Is there a gap in a qutrit chain with the move 00 ↔ 12?

Each site of an infinite chain has the states |0⟩, |1⟩, |2⟩, and H = Σhᵢ, where hᵢ acts on 2 consecutive sites as P₁ + (1/2)P₂, with orthogonal projectors on
P₁: |00⟩ − |12⟩
P₂: |21⟩
Bound Δ, the infimum of the positive spectrum over all finite defects and domain walls between zero-energy states.

All bounds are rounded outwards (lower ones down, upper ones up). The percentage width comes from the printed bounds.

The moves conserve the count N(1) − N(2). Up to period 3, the repeating patterns on which no term acts are 1, 2, 01, 02, 011 and 022.

Upper bounds. H maps a finite defect in such patterns only to other shapes and positions of it, and any positive level among these is at least Δ. A search of thousands of defects for low levels gave these examples:
- …111 2 111… and …111 00 111… form a closed class, which stays in place. On it 2H = [[2,−1], [−1,1]]. Here the lowest level is (3 − √5)/4 ≤ 0.1910.
- …111 20 111…, …111 000 111… and …111 012 111… form a closed class, which stays in place. On it 2H = [[1,−1,0], [−1,2,−1], [0,−1,2]]. Here the lowest level is at most 0.09904, a root of 8x³ − 20x² + 12x − 1.
- …111 21 222…, …111 001 222…, …111 200 222…, …111 0000 222… and …111 0120 222… form a closed class, which stays in place. On it 2H = [[3,−1,−1,0,0], [−1,2,0,−1,0], [−1,0,2,−1,0], [0,−1,−1,3,−1], [0,0,0,−1,1]]. Here the lowest level is at most 0.0669009, a root of 4x³ − 16x² + 16x − 1.

On 3 sites, h₁+h₂ splits the strings on which it acts into connected classes:
000 012 120: [[2,−1,−1], [−1,1,0], [−1,0,1]]/2, eigenvalues 0, 1/2, 3/2
001 121 (and 1 more with this spectrum): [[1,−1], [−1,2]]/2, characteristic polynomial 4x² − 6x + 1, eigenvalues (3 − √5)/4, (3 + √5)/4
002 122 (and 1 more with this spectrum): [[1,−1], [−1,1]]/2, eigenvalues 0, 1
021 (and 3 more with this spectrum): 1/2

Lower bounds. Let εₘ be the least nonzero level of m consecutive terms with open ends. Terms more than 1 apart commute, so their products are ≥ 0, and ‖h‖ ≤ 1. Squaring the block and adding its translates, as Knabe did, then gives Δ ≥ (mεₘ − 1)/(m − 1), which no length below makes positive. More flexibly, a semidefinite program makes Σᵢⱼhᵢhⱼ/(m − |i − j|) − γΣhᵢ/m + Y⊗1 − 1⊗Y ≥ 0 on the block, where Y acts on the excited states of m − 1 terms, within each class of strings that they connect. Over all translates Y cancels and only distant products are missing, so H² ≥ γH and Δ ≥ γ.
m | largest matrix | εₘ ≥ | in the class of | unknowns in Y | γ | seconds
2 | 3 | 0.1909 | 001 | 2 | fails (≈ −0.28) | 0.01
3 | 5 | 0.0669 | 0000 | 15 | fails (≈ −0.18) | 0.02
4 | 8 | 0.0669 | 00002 | 77 | 0.0591 | 0.3
5 | 13 | 0.0669 | 000020 | 320 | 0.0669008 | 0.9
6 | 21 | 0.0669 | 0000201 | – | not run | 0.2
7 | 34 | 0.0669 | 00002010 | – | not run | 0.4

What mattered at m = 5. Each version of that inequality is limited by a worst block state (uncertified), whose products at distance 0, 1, … add up to about the best γ, in units of its energy. With Y = 0 it has 7, 29, 28, 29, 7% of its energy on successive terms (averaged over degenerate states), whereas Y forces equal shares.
version | % of its energy in the leading parts of h | products by distance | γ
Y = 0 | P₂: 56, P₁: 44 | 0.721, −0.824, 0.019, ≈0, ≈0 | none
no products beyond distance 1 | P₁: 50, P₂: 50 | 0.750, −0.942 | none
full | P₂: 64, P₁: 36 | 0.6792, −0.6359, 0.0236, ≈0, ≈0 | 0.0669008

So 0.0669008 ≤ Δ ≤ 0.0669009, a width of under 0.001% of the upper bound.